Lower bounds from spin-reflection positivity for an acyclic C₁₂H₁₄ non-Kekulé diradical in the Hubbard model

The molecule is C₁₂H₁₄, with the SMILES [CH2]C(=C)C=C(C=C)C([CH2])=CC=C. Its 12 carbons, numbered in that order, have one π orbital each, and the 11 bonds are 1–2–3, 4–5–6–7, 8–9, 10–11–12, 2–4, 5–8 and 8–10. The Hamiltonian is H = −t Σ hᵢⱼ + U Σ nᵢ↑nᵢ↓, where hᵢⱼ = Σσ (c†ᵢσ cⱼσ + h.c.) hops along a bond. Here t = 1 and U = 4, so energies are in units of t.

E(M) is the lowest energy of this finite lattice model with 12 π electrons and Sᶻ = M, that is, with total spin at least M. We certify these energies and the spin gap.

Bounds are rounded outwards (lower ones down, upper ones up), unless marked ≈. Differences and percentages come from the printed numbers.

Atoms 1, 3, 4, 6, 8 and 11 form one sublattice, against six in the other, and we start from half the difference, M = 0. Exchange particles and holes for the down spins, with a sign on one sublattice. A state becomes a 924×924 matrix W, indexed by the occupations a of six up electrons and b of six down holes. H acts as L(W) = TW + WT + D∘W, where T is the spinless hopping, ∘ multiplies entries, and D(a, b) = 24 − 4a·b. The cross term is minus a Gram matrix.

Replacing a Hermitian W by |W| can't raise that term and changes no other, so some lowest state has W₀ ⪰ 0 (Lieb). If W ≻ 0 and L(W) ⪰ eW, then E(0) tr(W₀W) = tr(W₀L(W)) ≥ e tr(W₀W). This matrix form of Barta's bound needs only 924×924 factorizations for 853,776 amplitudes. The Hückel levels are ±2.189, ±1.732, ±1.414, ±1, ±0.457 and 0 (twice). W = 1 has L(W) = 2T, so the lowest six give e ≈ 2×(−6.792) = −13.584. The best determinant found gives −5.10029 and a converged Lanczos vector −6.20642. Errors below are measured from the latter, as shares of the correlation energy between the two, 1.10613.

The matrix exp(−βT) is a projected spin-density-wave state, and multiplying its entries by exp(−gD), a Gutzwiller factor, keeps it positive. With tr W² = 1 and δ = 10⁻⁷ added to the diagonal, the largest e and the Rayleigh quotient bracket E(0) (a dash is below −100):

β | g = 0 | g = 0.05 | g = 0.1 | g = 0.2 | g = 0.3
0.3 | [−8.1, −4.6] | [−8.8, −4.2] | [−9.5, −3.7] | [−10.6, −2.7] | [−11.4, −1.9]
0.5 | [−19, −5.37] | [−7.4, −5.33] | [−7.8, −5.0] | [−9.2, −4.0] | [−10.3, −3.0]
0.7 | [−55, −5.21] | [−17, −5.62] | [−7.09, −5.64] | [−8.3, −4.9] | [−9.6, −3.8]
1.5 | [–, −3.7] | [−52, −4.9] | [−20, −5.65] | [−8.1, −5.95] | [−8.4, −5.1]
3 | [–, −2.7] | [−69, −4.1] | [−31, −5.1] | [−15.7, −5.88] | [−12.4, −5.35]
10 | [–, −2.4] | [−87, −3.8] | [−56, −4.9] | [−57, −5.73] | [−58, −5.31]

The best lower bound here, at β = 0.7 and g = 0.1, errs by 80%, and the best upper bound, at β = 1.5 and g = 0.2, by 23%. Lanczos vectors grown from W = 1 needn't be positive, so δ is tuned for their lower bounds.

steps | least eigenvalue of W | δ | E(0) ≥ | error | E(0) ≤ | error
4 | −0.01 | 0.03 | −8.15 | 176% | −5.236 | 88%
8 | −0.007 | 0.03 | −8.22 | 182% | −6.035 | 15%
12 | −0.006 | 0.1 | −10.24 | 365% | −6.168 | 3.5%
16 | −0.005 | 0.1 | −10.25 | 366% | −6.195 | 1.0%
24 | −2×10⁻⁴ | 0.003 | −7.93 | 156% | −6.20590 | 0.047%
32 | −10⁻⁶ | 10⁻⁴ | −6.47 | 24% | −6.20641 | 0.00090%

After 107 Lanczos steps, W's eigenvalues begin 0.490, 0.490, 0.216, 0.216 and 0.177. With δ = 10⁻⁹ it proves −6.20643 ≤ E(0) ≤ −6.20642, in 12 s. Other sectors go the same way.

M | size of W | free electrons | E(M) ≥ | E(M) ≤ | E(M) − E(M − 1)
0 | 924 | −13.584 | −6.2065 | −6.2064 | –
1 | 792 | −13.584 | −6.1828 | −6.1827 | [0.0236, 0.0238]
2 | 495 | −12.670 | −5.8197 | −5.8196 | [0.3630, 0.3632]
3 | 220 | −10.670 | −4.8922 | −4.8921 | [0.9274, 0.9276]
4 | 66 | −7.842 | −3.6098 | −3.6097 | [1.2823, 1.2825]
5 | 12 | −4.378 | −1.9893 | −1.9892 | [1.6204, 1.6206]
6 | 1 | 0.000 | 0.0000 | 0.0000 | [1.9892, 1.9893]

So the ground state is a singlet, and the lowest state of higher spin is 0.0236 to 0.0238 above it, against 0.000 for free electrons.